A particle in a polyomino of 20 squares

· · A B · ·
· C D E · ·
· F G H I J
K L M N O ·
P Q R S · ·
· · T · · ·

A to T are unit squares. Bound the lowest eigenvalue λ of the continuum −∇² in the lettered region, with ψ = 0 on its walls. Then bound the probabilities of some well-occupied squares.

Bounds, including those on probabilities, are rounded outwards (lower ones down, upper ones up). Gaps and the probabilities' ranges come from the printed bounds.

Enlarging the region lowers λ, so the enclosing 6×6 box gives λ ≥ π²(1/36 + 1/36) ≥ 0.5483. Rounding it into a disc of the same area 20 also lowers it (Faber–Krahn), so λ ≥ 2.4048²π/20 ≥ 0.9084. Along a wall-to-wall chord of length ℓ, the kinetic energy is at least π²/ℓ² per unit probability. Summed over the axis-parallel chords through a point, 1/ℓ² is 1/36 + 1/25 = 61/900 in G and M; 1/25 + 1/25 = 2/25 in H and N; 1/36 + 1/16 = 13/144 in R; 1/25 + 1/16 = 41/400 in F, L and S; 1/16 + 1/16 = 1/8 in Q; 1/36 + 1/9 = 5/36 in D; and no less in A, B, C, E, I, J, K, O, P and T. So λ ≥ 61π²/900 ≥ 0.6689.

The inscribed 3×4 rectangle CDEFGHLMNQRS gives λ ≤ 25π²/144 ≤ 1.714. A better trial state mixes the normalized ground states of four rectangles, each extended by zero: u₁ on CDEFGHLMNQRS (3×4, level 1.714), u₂ on ABDEGHMNRS (2×5, level 2.863), u₃ on FGHILMNO (4×2, level 3.085) and u₄ on KLMNPQRS (4×2, level 3.085). Where they overlap, (∫uᵢuⱼ, ∫∇uᵢ·∇uⱼ) is (0.753, 1.13) for u₁u₂; (0.756, 0.934) for u₁u₃; (0.534, 0.660) for u₁u₄; (0.626, 0.634) for u₂u₃; (0.273, 0.277) for u₂u₄; (0.240, −0.533) for u₃u₄. These are rounded to the safe side, and ψ = 5u₁ + u₂ + 2u₃ + 2u₄ has ∫ψ² ≥ 72.846 and ∫|∇ψ|² ≤ 112.953, so λ ≤ 1.551.

Hersch's method gives each shared edge its own number p, and adds p∫ψ² over that edge to the energy on one side and −p∫ψ² on the other, which changes nothing in total. Each square then separates into intervals with these Robin coefficients at their ends (∞ at walls), and λ is at least the lowest square's level. The table gives each interval's two coefficients and its ground state, with rounded constants and coordinates measured within the square, and adds up the exact levels, each rounded down.

square | x ends: ground state | y ends: ground state | level ≥
A | (∞, 0.49): sin(1.83x) | (−1.63, ∞): sinh(1.46(1−y)) | 3.356 − 2.146 = 1.210
B | (−0.49, ∞): sin(1.18(1−x)) | (−1.06, ∞): sinh(0.427(1−y)) | 1.382 − 0.183 = 1.199
C | (∞, −1.01): sinh(0.173x) | (−0.55, ∞): sin(1.11(1−y)) | −0.031 + 1.234 = 1.203
D | (1.01, 0.29): cos(1.04x − 0.77) | (−0.56, 1.63): sin(0.340(1−y) + 0.21) | 1.084 + 0.115 = 1.199
E | (−0.29, ∞): sin(1.36(1−x)) | (−0.85, 1.06): sinh(0.805(1−y) + 0.99) | 1.851 − 0.648 = 1.203
F | (∞, −0.56): sin(1.10x) | (−0.35, 0.55): sin(0.0839(1−y) + 0.15) | 1.209 + 0.007 = 1.216
G | (0.56, 0.26): cos(0.866x − 0.57) | (−0.01, 0.56): cos(0.677y + 0.015) | 0.749 + 0.457 = 1.206
H | (−0.26, 1.34): sin(0.730(1−x) + 0.50) | (0.01, 0.85): cos(0.817y − 0.012) | 0.532 + 0.667 = 1.199
I | (−1.34, 2.96): sinh(1.25(1−x) + 0.45) | (0.16, ∞): sin(1.67(1−y)) | −1.575 + 2.777 = 1.202
J | (−2.96, ∞): sinh(2.94(1−x)) | (∞, ∞): sin(πy) | −8.665 + 9.869 = 1.204
K | (∞, −1.68): sinh(1.53x) | (0.62, ∞): sin(1.89(1−y)) | −2.339 + 3.564 = 1.225
L | (1.68, −0.42): sin(0.622x + 0.35) | (0.54, 0.35): cos(0.906y − 0.54) | 0.387 + 0.820 = 1.207
M | (0.42, 0.29): cos(0.816x − 0.48) | (0.64, 0.01): cos(0.732y − 0.72) | 0.666 + 0.535 = 1.201
N | (−0.29, 1.29): sin(0.682(1−x) + 0.49) | (1.02, −0.01): cos(0.859y − 0.87) | 0.465 + 0.738 = 1.203
O | (−1.29, ∞): sinh(0.960(1−x)) | (∞, −0.16): sin(1.46y) | −0.923 + 2.136 = 1.213
P | (∞, −0.95): sin(0.385x) | (∞, −0.62): sin(1.03y) | 0.148 + 1.057 = 1.205
Q | (0.95, −0.52): sinh(0.237x + 0.25) | (∞, −0.54): sin(1.12y) | −0.057 + 1.259 = 1.202
R | (0.52, 0.53): cos(0.982x − 0.49) | (2.96, −0.64): sin(0.488y + 0.16) | 0.964 + 0.238 = 1.202
S | (−0.53, ∞): sin(1.13(1−x)) | (∞, −1.02): sinh(0.245y) | 1.284 − 0.061 = 1.223
T | (∞, ∞): sin(πx) | (∞, −2.96): sinh(2.94y) | 9.869 − 8.665 = 1.204

Hence λ ≥ 1.199, set by B, D and H. Subdividing tightens this. Each row below uses the optimal p on its grid for the lower bound, and Rayleigh–Ritz with piecewise biquadratic functions for the upper one. Graded parts grow as 1:3:5:… from both ends.

parts per side | numbers p | functions | lower | upper | gap/upper | time
1 | 28 | 57 | 1.205 | 1.311 | 8.1% | 10 ms
2 equal | 136 | 273 | 1.243 | 1.300 | 4.4% | 20 ms
4 equal | 592 | 1185 | 1.268 | 1.296 | 2.2% | 70 ms
8 equal | 2464 | 4929 | 1.281 | 1.294 | 1.0% | 0.3 s
8 graded | 2464 | 4929 | 1.2862 | 1.2923 | 0.47% | 0.3 s
16 graded | 10048 | 20097 | 1.2903 | 1.2921 | 0.14% | 1.6 s

The certificate's 1.199 closes 76% of the gap between Faber–Krahn's 0.9084 and the upper bound 1.2921.

Add a potential ±v where the ground state has probability P. As a trial state it gives λ(±v) ≤ λ ± vP, so with λ ≤ 1.2921, Hersch's lower bounds on λ(+v) and λ(−v) confine P.

place | v | λ(+v) ≥ | λ(−v) ≥ | proved range of P | best trial state
M | 0.5 | 1.3813 | 1.1849 | 17.8% to 21.5% | 19.6%
G | 0.5 | 1.3804 | 1.1862 | 17.6% to 21.2% | 19.4%
H | 0.5 | 1.3417 | 1.2277 | 9.9% to 12.9% | 11.3%
N | 0.5 | 1.3389 | 1.2309 | 9.3% to 12.3% | 10.7%